Replacing the long-range repulsion in a C₁₂H₁₂ hydrocarbon with one square by a short-range lower bound

The molecule is C₁₂H₁₂, with the SMILES C=CC=C(C=C)C1=CC(C=C)=C1. Its 12 carbons, numbered in that order, have one π orbital each, and the 12 bonds are 1–2–3–4–5–6, 7–8–9–10–11, 4–7, 7–12 and 9–12. The Hamiltonian is H = −Σ tᵢⱼhᵢⱼ + U Σ nᵢ↑nᵢ↓ + Σ Vᵢⱼ(nᵢ − 1)(nⱼ − 1), where hᵢⱼ = Σσ (c†ᵢσ cⱼσ + h.c.) hops along a bond. The hopping tᵢⱼ is 2.6 eV on 1–2, 3–4, 5–6 and 10–11, 2.2 eV on 2–3, 4–5, 4–7 and 9–10, and 2.4 eV on the other bonds, with U = 11.26 eV. The geometry is idealized as flat, with bonds of 1.4 Å, regular rings, radial bonds from the rings and 120° angles in the chains; 1–2–3–4, 2–3–4–5, 7–4–5–6, 3–4–7–8 and 12–9–10–11 are trans. The last sum has each pair of atoms once. At r Å apart, Vᵢⱼ is Ohno's form U/√(1 + (Ur/14.4)²) rounded to 0.01 eV, which at the shortest distances gives 7.59 eV at 1.40 Å, 6.11 eV at 1.98 Å and 5.25 eV at 2.425 Å.

E₀ is the lowest energy of this finite Pariser–Parr–Pople model with 12 π electrons. How much of the repulsion can a short-range model keep, while staying below it as an operator?

Bounds are rounded outwards (lower ones down, upper ones up), and the uniform repulsion W is rounded down. Errors come from the printed numbers.

Up to one-body terms the repulsion is ½Σᵢⱼ Vᵢⱼnᵢnⱼ, with Vᵢᵢ = U. Some of its rows are:
atom 1: 11.26, 7.59, 5.25, 3.67, 2.87, 2.77, 3.28, 2.52, 2.57, 2.15, 1.81, 3.38
atom 2: 7.59, 11.26, 7.59, 5.25, 3.67, 3.28, 4.68, 3.30, 3.31, 2.61, 2.15, 4.70
atom 3: 5.25, 7.59, 11.26, 7.59, 5.25, 4.68, 5.25, 3.60, 3.24, 2.50, 2.13, 4.30
atom 4: 3.67, 5.25, 7.59, 11.26, 7.59, 5.25, 7.59, 4.99, 3.98, 2.91, 2.50, 4.99
atom 5: 2.87, 3.67, 5.25, 7.59, 11.26, 7.59, 5.25, 4.30, 3.24, 2.50, 2.28, 3.60
atom 6: 2.77, 3.28, 4.68, 5.25, 7.59, 11.26, 3.67, 3.08, 2.50, 2.03, 1.87, 2.79

Put xᵢ = nᵢ − 1, so that Σxᵢ = 0; all eigenvalues below are on such neutral vectors. If V − W is positive semidefinite on them, dropping ½x·(V − W)x can only lower the energy. This is Onsager's argument, and it leaves the repulsion W and a one-body potential. The simpler model's ground state, tried in the full H, also gives an upper bound. A uniform on-site W can be as large as V's least eigenvalue, 1.709 eV, whose charge pattern is (0.03, −0.09, 0.25, −0.49, 0.25, −0.09, 0.52, −0.33, 0.34, −0.15, 0.07, −0.30). With W = 1.7 eV, the dropped term's mean in H's numerical ground state is spread over V's eigenvectors as follows.

eigenvalue v | ⟨x²⟩ along it | ½(v − 1.7)⟨x²⟩
1.709 | 0.5880 | 0.003
2.063 | 0.5883 | 0.107
2.752 | 0.5368 | 0.282
3.000 | 0.5706 | 0.371
3.973 | 0.5360 | 0.609
4.481 | 0.3593 | 0.500
5.286 | 0.3352 | 0.601
6.784 | 0.2062 | 0.524
11.518 | 0.0948 | 0.465
13.567 | 0.0800 | 0.475
20.468 | 0.0360 | 0.338

A small semidefinite program then chooses, for each of three ranges, a W that is positive semidefinite on neutral vectors and makes that mean nearly least, and V − W ⪰ 0 is checked exactly after rounding. The longest-ranged W is not shown. The table has each entry where some W isn't 0.

atom or pair | V | W on-site | W up to one bond
1 | 11.26 | 5.75 | 5.13
2 | 11.26 | 0.60 | 3.31
3 | 11.26 | 2.97 | 4.49
4 | 11.26 | 0.69 | 3.48
5 | 11.26 | 2.06 | 5.14
6 | 11.26 | 3.51 | 6.08
7 | 11.26 | 1.01 | 3.54
8 | 11.26 | 2.03 | 4.44
9 | 11.26 | 0.72 | 3.05
10 | 11.26 | 1.64 | 5.69
11 | 11.26 | 4.73 | 6.98
12 | 11.26 | 3.12 | 3.79
1–2 | 7.59 | 0 | 0.92
2–3 | 7.59 | 0 | 1.09
3–4 | 7.59 | 0 | 1.13
4–5 | 7.59 | 0 | 1.14
4–7 | 7.59 | 0 | 0.95
5–6 | 7.59 | 0 | 2.30
7–8 | 7.59 | 0 | 0.98
7–12 | 7.59 | 0 | 1.18
8–9 | 7.59 | 0 | 0.77
9–10 | 7.59 | 0 | 1.27
9–12 | 7.59 | 0 | 0.62
10–11 | 7.59 | 0 | 2.94

Each interacting model's energy is certified by Barta's inequality in Lieb's cone of spin-reflection-positive states, in about 15 s. The best determinant found, which breaks spin symmetry with |n↑ − n↓| up to 0.66, gives −23.428 eV, which is 1.531 eV above the last row's upper bound. Errors are measured from that bound, as shares of this correlation energy.

W | largest eigenvalue of V − W | dropped term's mean in H's state | Σ⟨nᵢ↑nᵢ↓⟩ in the simpler model | E₀ ≥ | E₀ ≤ | lower bound's error
none (Hartree) | 20.47 | 7.616 | degenerate | −34.558 | – | 627%
uniform on-site | 18.77 | 4.275 | 2.46 | −30.067 | −23.832 | 334%
on-site | 18.17 | 3.017 | 2.30 | −28.630 | −24.054 | 240%
up to one bond | 13.35 | 1.362 | 2.12 | −26.474 | −24.762 | 99%
up to two bonds | 9.05 | 0.691 | 2.04 | −25.705 | −24.895 | 49%
all of V | 0.00 | 0.000 | 1.97 | −24.960 | −24.959 | –

Cutting V off in the fluctuations x, while keeping the one-body potential, isn't safe. Taking U alone or U and the bonds' Vᵢⱼ as W leaves least eigenvalues of −9.55 and −10.89 eV in V − W, and gives energies of about −14.806 and −36.223 eV, the first of which is above E₀.